Li₃H⁹⁺ as an irregular cluster: a lower bound from the local energy, built term by term

An electron moves around these fixed nuclei, with positions (x, y, z) in bohr:
  1: charge 1 at (−0.88, −0.04, −0.21)
  2: charge 3 at (−0.3, −0.01, 0.3)
  3: charge 3 at (0.22, −0.29, −0.14)
  4: charge 3 at (0.12, 0.3, −0.15)
E is the ground-state energy. In atomic units, without the constant repulsion between the nuclei, H = −∇²/2 + V, where V is the sum over the nuclei of −(charge)/(distance from the nucleus). Write Δ for ∇².
A variational calculation with many Gaussians gives E ≈ −16.466 (computed). The task is to prove a lower bound without a basis set.

Terms that are alike share a coefficient, and are written as sums:
  Σ is over all the nuclei
  Σ_A is over nucleus 1
  Σ_B is over nucleus 2
  Σ_C is over nucleus 3
  Σ_D is over nucleus 4
  Σ_K is over the pair (3, 4), 0.60 apart
  Σ_L is over the pair (2, 4), 0.69 apart
  Σ_M is over the pair (1, 2), 0.77 apart
  Σ_N is over the pair (2, 3), 0.74 apart
  Σ_O is over the pair (1, 4), 1.1 apart
  Σ_T is over the triple (2, 3, 4)
Inside a sum, a, b and d are the electron's distances from the first, second and third nucleus. So |∇a| = 1 and Δa = 2/a, and c = ∇a·∇b is the cosine of the angle between the directions to the two nuclei. Also r² = x² + y² + z².

The local energy of φ = exp(−S) is
  W = Hφ/φ = V + ΔS/2 − |∇S|²/2.
For any state ψ, integration by parts gives ⟨ψ|H − W|ψ⟩ = ∫|∇ψ − ψ∇φ/φ|²/2 ≥ 0, so E ≥ inf W (Barta's inequality). Here S must be finite inside the region. It may have cusps, but no kink across a surface, which would add a delta function to W. W is concave in the coefficients of S, so optimizing them is a convex problem with one constraint for each configuration, and only a few constraints are active. Adding a multiple of f to S changes W at the rate Δf/2 − ∇S·∇f. It can raise the best bound by at most its coefficient times the sum of these rates, weighted by the active constraints' Lagrange multipliers. Limits are for ε → 0⁺. Where W diverges, the constraint is that its leading coefficient is not negative, and the rates are those of that coefficient. The rates use the printed coefficients. Multipliers and optimized values are only computed. The multipliers add up to 1, apart from those where W diverges, and negligible ones are left out. “Proved” means that W ≥ the bound was verified for all configurations by interval arithmetic on boxes, with 1/r as a coordinate far away, and with each pole bounded through its coefficient. Proved bounds are rounded down, and the gaps and their percentages come from the bounds and E as printed.

Start with S = α Σ_A(a) + β Σ_B(a) + γ Σ_C(a) + δ Σ_D(a), a product of orbitals on all the nuclei. W's poles at the nuclei must not be negative, so α ≥ 1, β ≥ 3, γ ≥ 3 and δ ≥ 3. But far away all the ∇a are parallel, so |∇S|² tends to at least 100, and the best bound is only −50. S needs each cusp only near its own nucleus.

Each new term comes from a scan of simple ones, with additive constants sized from the variational calculation. Every candidate in turn is added, with all the coefficients roughly optimized, and one is picked by how close its bound comes to the computed E, with a penalty for a long formula. The other candidates shown are sampled afterwards, favouring those that gain, but leaving out any that beat it or nearly tie. Pairs of the candidates shown are tried too, though some may be skipped. A pair is kept only if it looks clearly better than those tried that include the term picked and have no tiny coefficient. The search also tries dropping a term that it added earlier, or changing any additive constant in it. These tries are reported only when they are adopted.

Round 1. About 420 candidates are tried for a term ηf, including these:
  f = ln(0.1 Σ_A(exp(−3a)) + Σ_B(exp(−3a)) + Σ_C(exp(−3a)) + Σ_D(exp(−3a))).
  f = ln(Σ_A(exp(−2.5a)) + Σ_B(exp(−2.5a)) + 0.7 Σ_C(exp(−2.5a)) + Σ_D(exp(−2.5a))).
  f = 1/Σ(1/(1 + a)), for which, with m for the sum, ∇m = Σ((−1/(1 + a)²)∇a), Δm = Σ(2/(1 + a)³ − 2/(a(1 + a)²)) and Δf = 2|∇m|²/m³ − Δm/m².
  f = ln(Σ(exp(−4a))), for which, with m for the sum, ∇m = Σ((−4 exp(−4a))∇a), Δm = Σ((16 − 8/a) exp(−4a)) and Δf = Δm/m − |∇m|²/m².
  f = y²/(0.2 + r²), Δf = 2/(0.2 + r²) − 14y²/(0.2 + r²)² + 8r²y²/(0.2 + r²)³.
  f = Σ_N(1/(a² + b²)), Δf = Σ_N(−12/(a² + b²)² + 8a²/(a² + b²)³ + 8b²/(a² + b²)³ + 16abc/(a² + b²)³).
With all the coefficients optimized again:
  f | best η | bound
  ln(0.1 Σ_A(exp(−3a)) + Σ_B(exp(−3a)) + Σ_C(exp(−3a)) + Σ_D(exp(−3a))) | −1.1 | −17.0
  ln(Σ_A(exp(−2.5a)) + Σ_B(exp(−2.5a)) + 0.7 Σ_C(exp(−2.5a)) + Σ_D(exp(−2.5a))) | −1.7 | −17.4
  1/Σ(1/(1 + a)) | 32 | −18.1
  ln(Σ(exp(−4a))) | −0.71 | −17.5
  y²/(0.2 + r²) | no gain (meaning under about 1% of what is left to gain)
  Σ_N(1/(a² + b²)) | no gain
Keep ln(0.1 Σ_A(exp(−3a)) + Σ_B(exp(−3a)) + Σ_C(exp(−3a)) + Σ_D(exp(−3a))), so that S = α Σ_A(a) + β Σ_B(a) + γ Σ_C(a) + δ Σ_D(a) + η ln(0.1 Σ_A(exp(−3a)) + Σ_B(exp(−3a)) + Σ_C(exp(−3a)) + Σ_D(exp(−3a))).
With η = −1.1, δ = 0.58, γ = 0.51, β = 0.43 and α = 0.1, E ≥ −17.06 is proved, which leaves a gap of 0.59 to the computed E.
At the optimum, the active constraints are:
  (1) (0.23, 0.06, 0.17), 0.41 from nucleus 4: multiplier 0.4
  (2) (−0.21, −0.02, −0.21), 0.46 from nucleus 4: multiplier 0.33
  (3) (0.19, 0.41, −0.19), 0.14 from nucleus 4: multiplier 0.11
  (4) (0.3, −0.38, −0.17), 0.12 from nucleus 3: multiplier 0.09
  (5) (−0.38, −0.02, 0.39), 0.12 from nucleus 2: multiplier 0.07

Round 2. About 410 candidates are tried for a term ζf, including these:
  f = Σ_M(ln(a² + b²)), Δf = Σ_M(12/(a² + b²) − 4a²/(a² + b²)² − 4b²/(a² + b²)² − 8abc/(a² + b²)²).
  f = Σ_C(a²/(1 + a)), Δf = Σ_C(6/(1 + a) − 6a/(1 + a)² + 2a²/(1 + a)³).
  f = ln(Σ(1/(1 + a))), for which, with m for the sum, ∇m = Σ((−1/(1 + a)²)∇a), Δm = Σ(2/(1 + a)³ − 2/(a(1 + a)²)) and Δf = Δm/m − |∇m|²/m².
  f = √(0.5 + r²), Δf = 3/√(0.5 + r²) − r²/((0.5 + r²)√(0.5 + r²)).
  f = ln(0.1 Σ_A(exp(−6a)) + Σ_B(exp(−6a)) + Σ_C(exp(−6a)) + Σ_D(exp(−6a))).
With all the coefficients optimized again:
  f | rates at (1), (2), (3), (4), (5) | weighted sum | best ζ | bound
  Σ_M(ln(a² + b²)) | −2.8, 7.0, −6.0, −6.1, 2.7 | 0.17 | no gain
  Σ_C(a²/(1 + a)) | 0.52, 0.36, −1.4, 1.4, −2.0 | 0.16 | 0.20 | −17.01
  ln(Σ(1/(1 + a))) | 0.26, −0.22, 0.36, 0.19, −0.13 | 0.079 | 0.65 | −16.99
  √(0.5 + r²) | 0.77, 0.75, −1.1, −1.2, −1.4 | 0.23 | 1.3 | −16.81
  ln(0.1 Σ_A(exp(−6a)) + Σ_B(exp(−6a)) + Σ_C(exp(−6a)) + Σ_D(exp(−6a))) | 8.8, 9.6, −14, −18, −20 | 2.1 | 0.062 | −16.94
Keep √(0.5 + r²), so that S = α Σ_A(a) + β Σ_B(a) + γ Σ_C(a) + δ Σ_D(a) + η ln(0.1 Σ_A(exp(−3a)) + Σ_B(exp(−3a)) + Σ_C(exp(−3a)) + Σ_D(exp(−3a))) + ζ√(0.5 + r²).
With ζ = 1.3, η = −1.25, δ = 0.16, γ = 0.1, β = −0.005 and α = 0.07, E ≥ −16.82 is proved, which leaves a gap of 0.35.
At the optimum, the active constraints are:
  (1) (0.37, 0.07, −0.27), 0.36 from nucleus 4: multiplier 0.46
  (2) (0.05, 0.01, 0.04), 0.35 from nucleus 4: multiplier 0.21
  (3) (−0.37, −0.04, −0.29), 0.52 from nucleus 1: multiplier 0.14
  (4) (−0.51, 0.37, −0.1), 0.56 from nucleus 1: multiplier 0.1
  (5) (−0.35, −0.01, 0.36), 0.078 from nucleus 2: multiplier 0.09

Round 3. About 410 candidates are tried for a term κf, including these:
  f = 1/(0.05 + r²), Δf = 8r²/(0.05 + r²)³ − 6/(0.05 + r²)².
  f = ln(0.03 Σ_A(exp(−4a)) + Σ_B(exp(−4a)) + Σ_C(exp(−4a)) + Σ_D(exp(−4a))).
  f = Σ_L(ab/(1 + a + b)), Δf = Σ_L(2a/(b(1 + a + b)) + 2b/(a(1 + a + b)) + 2c/(1 + a + b) − 2a(2 + c)/(1 + a + b)² − 2b(2 + c)/(1 + a + b)² + 4ab(1 + c)/(1 + a + b)³).
  f = Σ_O(ln(a + b)), Δf = Σ_O(2/(a(a + b)) + 2/(b(a + b)) − 2(1 + c)/(a + b)²).
  f = ln(0.5 + r²), Δf = 6/(0.5 + r²) − 4r²/(0.5 + r²)².
  f = ln(Σ_A(exp(−4a)) + 0.03 Σ_B(exp(−4a)) + Σ_C(exp(−4a)) + Σ_D(exp(−4a))).
  f = Σ_A(ln(0.5 + a²)), Δf = Σ_A(6/(0.5 + a²) − 4a²/(0.5 + a²)²).
With all the coefficients optimized again:
  f | rates at (1), (2), (3), (4), (5) | weighted sum | best κ | bound
  1/(0.05 + r²) | 49, −890, 49, 27, 55 | −150 | −0.000094 | −16.81
  ln(0.03 Σ_A(exp(−4a)) + Σ_B(exp(−4a)) + Σ_C(exp(−4a)) + Σ_D(exp(−4a))) | 3.5, −1.9, 7.7, 9.5, −28 | 0.72 | 0.48 | −16.66
  Σ_L(ab/(1 + a + b)) | −0.12, 0.46, −0.53, −0.74, 3.2 | 0.18 | 0.15 | −16.79
  Σ_O(ln(a + b)) | −1.8, 1.7, 2.4, 0.23, −1.9 | −0.28 | −0.059 | −16.80
  ln(0.5 + r²) | −1.1, 5.7, −1.3, −3.3, −3.1 | −0.1 | no gain
  ln(Σ_A(exp(−4a)) + 0.03 Σ_B(exp(−4a)) + Σ_C(exp(−4a)) + Σ_D(exp(−4a))) | 3.2, −3.2, 3.0, 4.8, 4.9 | 2.1 | 0.0072 | −16.80
  Σ_A(ln(0.5 + a²)) | −2.9, 0.69, 6.0, 3.5, 0.95 | 0.086 | no gain
Keep ln(0.03 Σ_A(exp(−4a)) + Σ_B(exp(−4a)) + Σ_C(exp(−4a)) + Σ_D(exp(−4a))), so that S = α Σ_A(a) + β Σ_B(a) + γ Σ_C(a) + δ Σ_D(a) + η ln(0.1 Σ_A(exp(−3a)) + Σ_B(exp(−3a)) + Σ_C(exp(−3a)) + Σ_D(exp(−3a))) + ζ√(0.5 + r²) + κ ln(0.03 Σ_A(exp(−4a)) + Σ_B(exp(−4a)) + Σ_C(exp(−4a)) + Σ_D(exp(−4a))).
With κ = 0.5, ζ = 1.4, η = −2.08, δ = −0.02, γ = −0.12, β = −0.192 and α = 0.05, E ≥ −16.67 is proved, which leaves a gap of 0.20.
At the optimum, the active constraints are:
  (1) (0.16, 0.14, 0.03), 0.24 from nucleus 4: multiplier 0.538
  (2) (−0.6, −0.11, 0.38), 0.33 from nucleus 2: multiplier 0.39
  (3) (0.31, −0.34, −0.16), 0.10 from nucleus 3: multiplier 0.07
  (4) (0.33, 0.27, −0.17), 0.21 from nucleus 4: multiplier 0.002

Round 4. About 400 candidates are tried for a term νf, including these:
  f = Σ_K(1/(a + b)), Δf = Σ_K(−2/(a(a + b)²) − 2/(b(a + b)²) + 4(1 + c)/(a + b)³).
  f = Σ_D(1/(0.5 + a²)), Δf = Σ_D(8a²/(0.5 + a²)³ − 6/(0.5 + a²)²).
  f = ln(Σ(exp(−2.5a))), for which, with m for the sum, ∇m = Σ((−2.5 exp(−2.5a))∇a), Δm = Σ((6.25 − 5/a) exp(−2.5a)) and Δf = Δm/m − |∇m|²/m².
  f = ln(Σ_A(exp(−6a)) + 2 Σ_B(exp(−6a)) + Σ_C(exp(−6a)) + Σ_D(exp(−6a))).
  f = x²/(0.5 + r²)², Δf = 2/(0.5 + r²)² − 28x²/(0.5 + r²)³ + 24r²x²/(0.5 + r²)⁴.
  f = Σ_B(√(0.5 + a²)), Δf = Σ_B(3/√(0.5 + a²) − a²/((0.5 + a²)√(0.5 + a²))).
With all the coefficients optimized again:
  f | rates at (1), (2), (3), (4) | weighted sum | best ν | bound
  Σ_K(1/(a + b)) | −5.1, 2.2, 2.5, 2.6 | −1.7 | −0.019 | −16.641
  Σ_D(1/(0.5 + a²)) | −6.2, 3.9, 4.2, −4.0 | −1.5 | −0.038 | −16.618
  ln(Σ(exp(−2.5a))) | −2.5, 4.2, −6.2, 0.44 | −0.14 | −0.069 | −16.656
  ln(Σ_A(exp(−6a)) + 2 Σ_B(exp(−6a)) + Σ_C(exp(−6a)) + Σ_D(exp(−6a))) | −1.24, 10.5, −27.3, −2.22 | 1.5 | 0.026 | −16.627
  x²/(0.5 + r²)² | 0.19, −1.9, −2.5, −4.0 | −0.82 | −0.011 | −16.656
  Σ_B(√(0.5 + a²)) | 1.3, −0.095, −2.1, −1.6 | 0.51 | 0.070 | −16.636
Keep Σ_D(1/(0.5 + a²)), so that S = α Σ_A(a) + β Σ_B(a) + γ Σ_C(a) + δ Σ_D(a) + η ln(0.1 Σ_A(exp(−3a)) + Σ_B(exp(−3a)) + Σ_C(exp(−3a)) + Σ_D(exp(−3a))) + ζ√(0.5 + r²) + κ ln(0.03 Σ_A(exp(−4a)) + Σ_B(exp(−4a)) + Σ_C(exp(−4a)) + Σ_D(exp(−4a))) + ν Σ_D(1/(0.5 + a²)).
With ν = −0.038, κ = 0.5, ζ = 1.4, η = −2.083, δ = −0.087, γ = −0.11, β = −0.207 and α = 0.06, E ≥ −16.622 is proved, which leaves a gap of 0.16.

So far, S = 0.06 Σ_A(a) − 0.207 Σ_B(a) − 0.11 Σ_C(a) − 0.087 Σ_D(a) − 2.083 ln(0.1 Σ_A(exp(−3a)) + Σ_B(exp(−3a)) + Σ_C(exp(−3a)) + Σ_D(exp(−3a))) + 1.4√(0.5 + r²) + 0.5 ln(0.03 Σ_A(exp(−4a)) + Σ_B(exp(−4a)) + Σ_C(exp(−4a)) + Σ_D(exp(−4a))) − 0.038 Σ_D(1/(0.5 + a²))
gives E ≥ −16.622. The gap is 0.95% of the binding energy, −E.

The search went further. Those steps are left out, as each gained little or was not proved, but they did lead to a better bound. The best one proved is E ≥ −16.588, which leaves a gap of 0.12, and comes from
  S = 0.063 Σ_A(a) − 0.267 Σ_B(a) − 0.173 Σ_C(a) − 0.12 Σ_D(a) − 1.957 ln(0.1 Σ_A(exp(−3a)) + Σ_B(exp(−3a)) + Σ_C(exp(−3a)) + Σ_D(exp(−3a))) + 1.56√(0.5 + r²) + 0.37 ln(0.03 Σ_A(exp(−4a)) + Σ_B(exp(−4a)) + Σ_C(exp(−4a)) + Σ_D(exp(−4a))) − 0.03 Σ_D(1/(0.5 + a²)) + 0.02 ln(Σ_A(exp(−6a)) + 2 Σ_B(exp(−6a)) + Σ_C(exp(−6a)) + Σ_D(exp(−6a))) + 0.01 Σ_T(ln(a² + b² + d²)).